An off-centre donor in a parabolic well and a perpendicular magnetic field

The confinement has ω_z = 2, and B = 0.2 lies along z. In effective atomic units and without spin, H = ½(p + A)² + 2(z − 0.5)² − 1/r, with A = (−0.1y, 0.1x, 0). Enclose E, the lowest level with L_z = m = −2, in the 3D continuum.

Bounds, including intermediate ones, are rounded outwards (lower ones down, upper ones up), and each ε up to which W ≥ 0 is proved is rounded down. Gaps and percentages come from the printed numbers.

In this sector H = H₀ − 1/r with H₀ = ½p² + 0.005ρ² + 2z² − 2z + 0.3, where ρ² = x² + y². Its transverse frequency is 0.1. Its spectrum in the sector starts at E₀ = 3·0.1 + 0.5·2 − 0.2 = 1.1.

Dropping the harmonic terms leaves the Coulomb level n = 3, so E ≥ −1/18 − 0.2. By the diamagnetic inequality, 0.35(p + A)² − 1/r ≥ −0.5/0.7. The rest of H is at least 0.5777, so E ≥ −0.1366. The tangent 0.005ρ² ≥ 0.1519 − 1.155/ρ² turns |m| = 2 into 1.3 and n into 2.3, so dropping the well in z, E ≥ −0.1427. Giving 0.135p² to the attraction puts its level n = 3 at −(1/18)/0.27. Then H₀ − 0.135p² starts at 1.3·√0.73 − 0.2 ≥ 0.9107. Together, E ≥ 0.7049. From above, the trial function r² e^(−λr) with nℓ = 3d has ⟨H⟩ = 0.5λ² − (1/3)λ + 0.3 + 4.06/λ², and λ = 1.8 gives E ≤ 2.5731.

To prove E ≥ ε, show that H − ε has no negative eigenvalue. For a share t of the kinetic energy, write H − ε = [t(p² + λ²)/2 − 1/r] + W. The bracket is diagonal in the Sturmians, which are Coulomb functions with the common exponent λ and ⟨1/r⟩ = 1. Its entries are tλn − 1, with n = radial nodes + ℓ + 1, so only the first few are negative. If W ≥ 0, then W ≥ WP(PWP)⁻¹PW for any projector P (Aronszajn), and with P on a few Sturmians that leaves a finite matrix. For one function φ, with w = ⟨s, Wφ⟩ on each Sturmian s, the determinant changes sign, so that one negative eigenvalue is lifted, if ⟨φ, Wφ⟩ + Σw²/(tλn − 1) < 0. Sturmians left out of a table have w = 0.

Take t = 0.25, λ = 1.3 and ε = 0.71. Then H₀ − 0.125p² starts at 1.3·√0.75 − 0.2 ≥ 0.92583. That is at least ε + tλ²/2 = 0.92125, so W ≥ 0. For the single Sturmian φ with nℓ = 3d,
  Wφ = [2.925/r − 1.255 + 0.005ρ² + 2z² − 2z]φ.
The table has each operator's element between s and φ at λ = 1. By scaling, w is their sum with the weights −1.255/1.3 ≈ −0.96538, 0.005/1.3³ ≈ 0.0022758, 2/1.3³ ≈ 0.91033 and −2/1.3² ≈ −1.1834, plus 2.925 for s = φ.
s (nℓ) | overlap | ρ² | z² | z | w | tλn − 1 | w²/(tλn − 1)
3d | 3 | 36 | 6 | 0 | 5.573 | −0.025 | −1242
4d | −√6/2 | −18√6 | −3√6 | 0 | −5.608 | 0.3 | 104.8
4f | 0 | 0 | 0 | 2√6 | −5.797 | 0.3 | 112.0
5d | 0 | 36√21/7 | 6√21/7 | 0 | 3.629 | 0.625 | 21.07
5f | 0 | 0 | 0 | −√3 | 2.050 | 0.625 | 6.724
5g | 0 | −30√7/7 | 30√7/7 | 0 | 10.30 | 0.625 | 169.7
6d | 0 | −9√14/7 | −3√14/14 | 0 | −0.7408 | 0.95 | 0.5777
6g | 0 | 3√70/7 | −3√70/7 | 0 | −3.256 | 0.95 | 11.16
The last column and ⟨φ, Wφ⟩ = 5.573 add up to −810 < 0. That lifts the bracket's only negative entry, so E ≥ 0.71.

Now P takes all Sturmians with n ≤ N. The upper bound is Rayleigh–Ritz's in the same shells, with its own λ, and both are checked in interval arithmetic.
N | functions | λ | t | lower | upper | gap/binding | seconds, given λ
3 | 1 | 1.3 | 0.25 | 0.71 | 2.6 | 8.2 | 0.03
4 | 3 | 1.7 | 0.16 | 0.76 | 1.79 | 4.5 | 0.03
5 | 6 | 1.7 | 0.15 | 0.781 | 1.57 | 3.4 | 0.01
7 | 15 | 2 | 0.107 | 0.814 | 1.21 | 1.7 | 0.02
9 | 28 | 2.5 | 0.071 | 0.831 | 1.06 | 0.99 | 0.02
12 | 55 | 3 | 0.049 | 0.847 | 0.930 | 0.36 | 0.02
16 | 105 | 2.5 | 0.063 | 0.8602 | 0.887 | 0.12 | 0.03
22 | 210 | 3 | 0.045 | 0.8672 | 0.8717 | 0.020 | 0.09
30 | 406 | 4 | 0.02667 | 0.86911 | 0.86940 | 0.0013 | 1
38 | 666 | 4 | 0.02666 | 0.869267 | 0.869282 | 6.5e-5 | 5
The binding energy obeys 0.230718 ≤ E₀ − E ≤ 0.230733, and relative gaps use its lower end. The earlier lower bounds fall short of the best upper one by 488% (free atom), 436% (diamagnetic inequality), 439% (tangent), 71% (shared kinetic energy) and 69% (one-function projection).

Keeping only the lowest angular momenta, at N = 22 and the same λ, with t searched afresh:
max ℓ | its weight in ψ at N = 38 (uncertified) | lower | upper
2 | 0.5240 | 0.63 | 2.5
3 | 0.0538 | 0.73 | 1.71
4 | 0.1780 | 0.75 | 1.52
5 | 0.0558 | 0.793 | 1.25
6 | 0.0669 | 0.800 | 1.20

At N = 22 and λ = 3, a small t leaves more Sturmians with tλn < 1, and a large t makes W ≥ 0 fail sooner:
t | 1/(tλ) | W ≥ 0 is proved up to ε = | lower
0.004 | 83.3 | 1.0793 | none found
0.01 | 33.3 | 1.0484 | none found
0.02 | 16.7 | 0.9969 | 0.65
0.045 | 7.41 | 0.8679 | 0.8672
0.089 | 3.75 | 0.6403 | 0.640

The best Ritz function's moments (uncertified), with the first trial's in brackets, are ⟨1/r⟩ ≈ 0.258 (0.600), ⟨ρ²⟩ ≈ 20.4 (3.70), ⟨z²⟩ ≈ 0.496 (0.617) and ⟨z⟩ ≈ 0.497 (0).

Other levels, bounded the same way:
sector | level | lower | upper | level − E ≥ | ≤
m = 0 | 1 | 0.28636 | 0.28637 | −0.58293 | −0.58289
m = −1 | 1 | 0.76131 | 0.76135 | −0.10798 | −0.10791
m = −3 | 1 | 0.91451 | 0.91542 | 0.04522 | 0.04616

The sector's lowest level of H + gz is concave in g, and its slope is the mean ⟨z⟩. So the chords between lower bounds at ±g and E ≤ 0.869282 enclose that mean.
g | lower at g | lower at −g | mean ≥ | ≤
0.6 | 1.122742 | 0.526028 | 0.42 | 0.58
0.06 | 0.898645 | 0.838981 | 0.489 | 0.506
0.006 | 0.872242 | 0.866269 | 0.4933 | 0.5022